Temple's inequality by Wick ordering in two dimensions

(a) A particle in two dimensions has H = −∇² + V with V = 2x⁴ − 2x³y + y⁴/4 + 4x² + y² (ħ²/2m = 1). E₀ is its lowest energy. Enclose E₀ from the mean and variance of H in a Gaussian.
(b) As in (a), with V = 2x⁴ − 2x³y + y⁴/4 + 4x² + 4y².

Bounds are rounded outwards (lower ones down, upper ones up), and energy variances are rounded up. Gaps and percentages come from the rounded numbers as printed.

(a) The ground state is unchanged by every reversal of coordinates that keeps V; let E₁ be the next such level. With V₀ = 9x²/4 + 9y²/4,
  V − V₀ = 2(x² − xy/2 − y²/6 + 7/16)² + (7/36)(−6xy/7 + y² − 69/28)² + (1/42)(xy + 9/8)² − 51/32
V₀'s first such excited state is the one that grows as x² times its Gaussian, at 3/2 + 3/2 + 3 + 3 = 9, so E₁ ≥ 9 − 51/32 > 37/5 = ρ. If E₁ ≥ ρ, then (H − E₀)(H − ρ) ≥ 0, so a state of mean energy η < ρ and variance σ² gives Temple's bounds η − σ²/(ρ − η) ≤ E₀ ≤ η.

If a Gaussian φ² gives x the variance α, the Wick powers :x²: = x² − α, :x³: = x³ − 3αx and :x⁴: = x⁴ − 6αx² + 3α² are orthogonal, with ⟨(:xⁿ:)²⟩ = n!αⁿ. Mixed powers are their products. In them, the constant term of Hφ/φ is η and the rest gives σ².

Take φ = e^(−3x²/2 − y²/2), with variances (1/6, 1/2). Then
  Hφ/φ = 2x⁴ − 2x³y + y⁴/4 − 5x² + 4
    = 2:x⁴: − 2:x³y: + (1/4):y⁴: − 3:x²: − :xy: + (3/4):y²: + 169/48
  σ² = 2²(1/54) + 2²(1/72) + (1/4)²(3/2) + 3²(1/18) + (1/12) + (3/4)²(1/2) ≤ 1.09
with 46% of that from :x²:. So η = 169/48 and E₀ ≥ 169/48 − 1.09/(37/5 − 169/48) > 3.239.

Take φ = e^(−5x²/4 − 5y²/8), with variances (1/5, 2/5). Then
  Hφ/φ = 2x⁴ − 2x³y + y⁴/4 − 9x²/4 − 9y²/16 + 15/4
    = 2:x⁴: − 2:x³y: + (1/4):y⁴: + (3/20):x²: − (6/5):xy: + (3/80):y²: + 687/200
  σ² = 2²(24/625) + 2²(12/625) + (1/4)²(384/625) + (3/20)²(2/25) + (6/5)²(2/25) + (3/80)²(8/25) ≤ 0.387
with 40% of that from :x⁴:. So η = 687/200 and E₀ ≥ 687/200 − 0.387/(37/5 − 687/200) > 3.337.

So 3.337 ≤ E₀ ≤ 3.435, a gap of 2.9% of the zero-point energy. Numerically (uncertified) E₀ ≈ 3.4081. On the same scale the lower bounds 3.239 and 3.337 miss it by 5.0% and 2.1%, and the upper bounds 3.521 and 3.435 by 3.3% and 0.79%.

(b) With V₀ = 4x² + 4y²,
  V − V₀ = 2(x² − xy/2 − y²/4)² + (1/8)(y² − 2xy)²
V₀'s first such excited state is the one that grows as x² times its Gaussian, at 2 + 2 + 4 + 4 = 12, so E₁ ≥ 12 = ρ.

Take φ = e^(−3x²/2 − y²), with variances (1/6, 1/4). Then
  Hφ/φ = 2x⁴ − 2x³y + y⁴/4 − 5x² + 5
    = 2:x⁴: − 2:x³y: + (1/4):y⁴: − 3:x²: − :xy: + (3/8):y²: + 841/192
  σ² = 2²(1/54) + 2²(1/144) + (1/4)²(3/32) + 3²(1/18) + (1/24) + (3/8)²(1/8) ≤ 0.667
with 75% of that from :x²:. So η = 841/192 and E₀ ≥ 841/192 − 0.667/(12 − 841/192) > 4.292.

Take φ = e^(−5x²/4 − y²), with variances (1/5, 1/4). Then
  Hφ/φ = 2x⁴ − 2x³y + y⁴/4 − 9x²/4 + 9/2
    = 2:x⁴: − 2:x³y: + (1/4):y⁴: + (3/20):x²: − (6/5):xy: + (3/8):y²: + 6939/1600
  σ² = 2²(24/625) + 2²(3/250) + (1/4)²(3/32) + (3/20)²(2/25) + (6/5)²(1/20) + (3/8)²(1/8) ≤ 0.299
with 51% of that from :x⁴:. So η = 6939/1600 and E₀ ≥ 6939/1600 − 0.299/(12 − 6939/1600) > 4.297.

So 4.297 ≤ E₀ ≤ 4.337, a gap of 0.93% of the zero-point energy. Numerically (uncertified) E₀ ≈ 4.3198. On the same scale the lower bounds 4.292 and 4.297 miss it by 0.64% and 0.53%, and the upper bounds 4.381 and 4.337 by 1.4% and 0.40%.